Relaxation rate of a facilitated spin chain with a softened constraint

In equilibrium the sites of an infinite chain independently hold 0 or 1, with probabilities 1/5 and 4/5. Site i is redrawn at rate 1 if at least one of the sets {i − 1, i + 1} and {i + 1, i + 2} holds only 1's, and at rate 1/20 otherwise. Bound the generator's gap Δ.

All bounds are rounded outwards (lower ones down, upper ones up). The percentage width comes from the printed bounds, as does the percentage after “at least”, which is rounded down.

Minus the generator is H = Σhᵢ, where hᵢ = g(1 − average over site i), and the rate g depends on the context, which is written with a dot for that site. Comparison with independent sites gives Δ ≥ 1/20.

On 2 free sites (in parentheses) between fixed ones, the nonzero blocks of H are
0(00,01,10,11)00 (and 1 more with this spectrum): [[8,−4,−4,0], [−1,5,0,−4], [−1,0,5,−4], [0,−1,−1,2]]/100, eigenvalues 0, 1/20 (×2), 1/10
0(00,01,10,11)10 (and 1 more with this spectrum): [[8,−4,−4,0], [−1,81,0,−80], [−1,0,81,−80], [0,−20,−20,40]]/100, characteristic polynomial x(100x − 81)(100x² − 129x + 10), eigenvalues 0, 0.0828, 81/100, 1.21
0(00,01,10,11)11 (and 1 more with this spectrum): [[84,−80,−4,0], [−20,100,0,−80], [−1,0,81,−80], [0,−20,−20,40]]/100, characteristic polynomial x(x − 1)(100x² − 205x + 86), eigenvalues 0, (41 − √305)/40, 1, (41 + √305)/40
1(00,01,10,11)00 (and 1 more with this spectrum): [[8,−4,−4,0], [−1,81,0,−80], [−1,0,5,−4], [0,−20,−1,21]]/100, characteristic polynomial x(20x − 1)(2000x² − 2200x + 181), eigenvalues 0, 1/20, 0.0896, 1.01

On 3 free sites, the slowest blocks of H are
0(000,001,010,011,100,101,110,111)00 (and 1 more with this spectrum): [[12,−4,−4,0,−4,0,0,0], [−1,9,0,−4,0,−4,0,0], [−1,0,9,−4,0,0,−4,0], [0,−1,−1,82,0,0,0,−80], [−1,0,0,0,9,−4,−4,0], [0,−1,0,0,−1,82,0,−80], [0,0,−1,0,−1,0,6,−4], [0,0,0,−20,0,−20,−1,41]]/100, eigenvalues 0, 1/20, 0.0774, 0.0895, 1/10, …
1(000,001,010,011,100,101,110,111)00 (and 1 more with this spectrum): [[12,−4,−4,0,−4,0,0,0], [−1,9,0,−4,0,−4,0,0], [−1,0,85,−4,0,0,−80,0], [0,−1,−1,82,0,0,0,−80], [−1,0,0,0,9,−4,−4,0], [0,−1,0,0,−1,82,0,−80], [0,0,−20,0,−1,0,25,−4], [0,0,0,−20,0,−20,−1,41]]/100, eigenvalues 0, 1/20, 0.0794, 0.0953, 0.137, …

A short certificate, checked exactly, is M = 0.5{h₁,h₂} + 0.5{h₂,h₃} + {h₁,h₃} + ΣᵢΣ_P aᵢ(P) g(P) Pᵢ ≥ 0, where h = Σg(P) P, with one projector P for each context:
context | g | a₁, a₂, a₃ | g − Σa
0·00, 1·00 | 1/20 | −0.05, 0, 0.01 | 0.09
0·01 | 1/20 | 0.03, −0.06, −0.01 | 0.09
0·10 | 1/20 | −0.06, −0.02, 0.04 | 0.09
0·11 | 1 | 0.53, 0.25, 0.13 | 0.09
1·01 | 1/20 | 0, −0.05, 0.01 | 0.09
1·10 | 1 | 0.2, 0.4, 0.31 | 0.09
1·11 | 1 | 0.27, 0.27, 0.37 | 0.09
The anticommutators have total weight 1 at each distance up to 2, as in H², and farther terms commute and have products ≥ 0. So the translates of M add up to at most H² − 0.09H, and Δ ≥ 0.09.

Upper bounds. A test function Σₓe^(ikx)uₓ gives Δ ≤ f/S, its Dirichlet form over its variance, per site. Below, [w] is 1 where the string w occurs and 0 elsewhere. For u = [000] at k = 0, f sums probability × rate × |change|² over one direction of each move that contributes: 00(1→0)00 4/3125 × 1/100 × 9; 00(1→0)01 16/3125 × 1/100 × 4; 00(1→0)10 16/3125 × 1/100 × 1; 00(1→0)11 64/3125 × 1/5 × 1; 10(1→0)00 16/3125 × 1/100 × 4; 10(1→0)01 64/3125 × 1/100 × 1; 1(1→0)00 16/625 × 1/100 × 1. S is the Fourier sum of the covariances at all distances, and both come from unrounded values. The best few distinct bounds from each length of string, with k the best multiple of π/2 or π/3 for each u:
u | mean | covariance at distance 0, 1, … | k | S | f | Δ ≤
[0] | 1/5 | 4/25 | 0 | 4/25 | 0.1247 | 0.780
[00] | 1/25 | 24/625, 4/625 | 0 | 32/625 | 364/15625 | 91/200
[10] | 4/25 | 84/625, −16/625 | π | 116/625 | 337/3125 | 337/580
[000] | 1/125 | 124/15625, 24/15625, 4/15625 | 0 | 36/3125 | 401/78125 | 401/900
[100] | 4/125 | 484/15625, −16/15625, −16/15625 | π/2 | 516/15625 | 1449/78125 | 483/860
[0000] | 1/625 | 0.00160, 0.000317, 24/390625, 4/390625 | 0 | 928/390625 | 2192/1953125 | 137/290
[00000] | 1/3125 | 0.000320, 0.0000639, 0.0000127, 2.46×10⁻⁶, … | 0 | 0.0004788 | 0.0002437 | 0.509
[000000] | 1/15625 | 0.0000640, 0.0000128, 2.56×10⁻⁶, 5.08×10⁻⁷, … | 0 | 23424/244140625 | 0.0000525697024 | 263/480
Optimizing u on 2, 3, 7, 9 sites (2, 4, 64, 256 parameters, 0.5 s) gives Δ ≤ 0.444, 0.380, 0.300, 0.297 at k = 0.

Lower bounds. Let εₘ be the least nonzero level of m consecutive terms with the worst fixed boundary. Terms more than 2 apart commute, so their products are ≥ 0, and ‖h‖ ≤ 1. Squaring the block and adding its translates, as Knabe did, then gives Δ ≥ (mεₘ − 2²)/(m − 2), which no length below makes positive. More flexibly, a semidefinite program makes Σᵢⱼhᵢhⱼ/(m − |i − j|) − γΣhᵢ/m + Y⊗1 − 1⊗Y ≥ 0 on the block, where Y acts on the excited states of m − 1 terms, within each class of strings that they connect. Over all translates Y cancels and only distant products are missing, so H² ≥ γH and Δ ≥ γ.
m | largest matrix | εₘ ≥ | that boundary | unknowns in Y | γ | seconds
3 | 8 | 1/20 | 0…00 | 48 | 0.110 | 0.03
4 | 16 | 1/20 | 0…00 | 224 | 0.173 | 0.05
5 | 32 | 1/20 | 0…00 | 960 | 0.220 | 0.4
6 | 64 | 1/20 | 0…00 | 3968 | 0.258 | 14
7 | 128 | 0.049999 | 0…00 | – | not run | 0.09
8 | 256 | 0.049999 | 0…00 | – | not run | 0.3

What mattered at m = 5. Each version of that inequality is limited by a worst block state (uncertified), whose products at distance 0, 1, … add up to about the best γ, in units of its energy. With Y = 0 it has ≈0, ≈0, ≈0, ≈0, 100% of its energy on successive terms (averaged over degenerate states), whereas Y forces equal shares.
version | % of its energy in the leading contexts | products by distance | γ
Y = 0 | 1·00: 40, 1·01: 40, 0·00: 10, 0·01: 10 | 0.0500, ≈0, ≈0, ≈0, ≈0 | 0.0499
no products beyond distance 2 | 0·10: 35, 1·01: 25, 0·00: 15, 0·01: 11, the rest: 14 | 0.079, 0.014, 0.021 | 0.113
full | 0·10: 28, 0·00: 21, 1·01: 17, 1·00: 14, the rest: 20 | 0.121, −0.008, 0.010, 0.061, 0.037 | 0.220

So 0.258 ≤ Δ ≤ 0.297, a width of 13% of the upper bound. The level ε₈ ≤ 0.050001, with ≈0, ≈0, ≈0, ≈0, ≈0, ≈0, ≈0, 100% of its energy on successive terms (averaged over its degenerate states), lies at least 80% below Δ: the ends put it inside the bulk gap.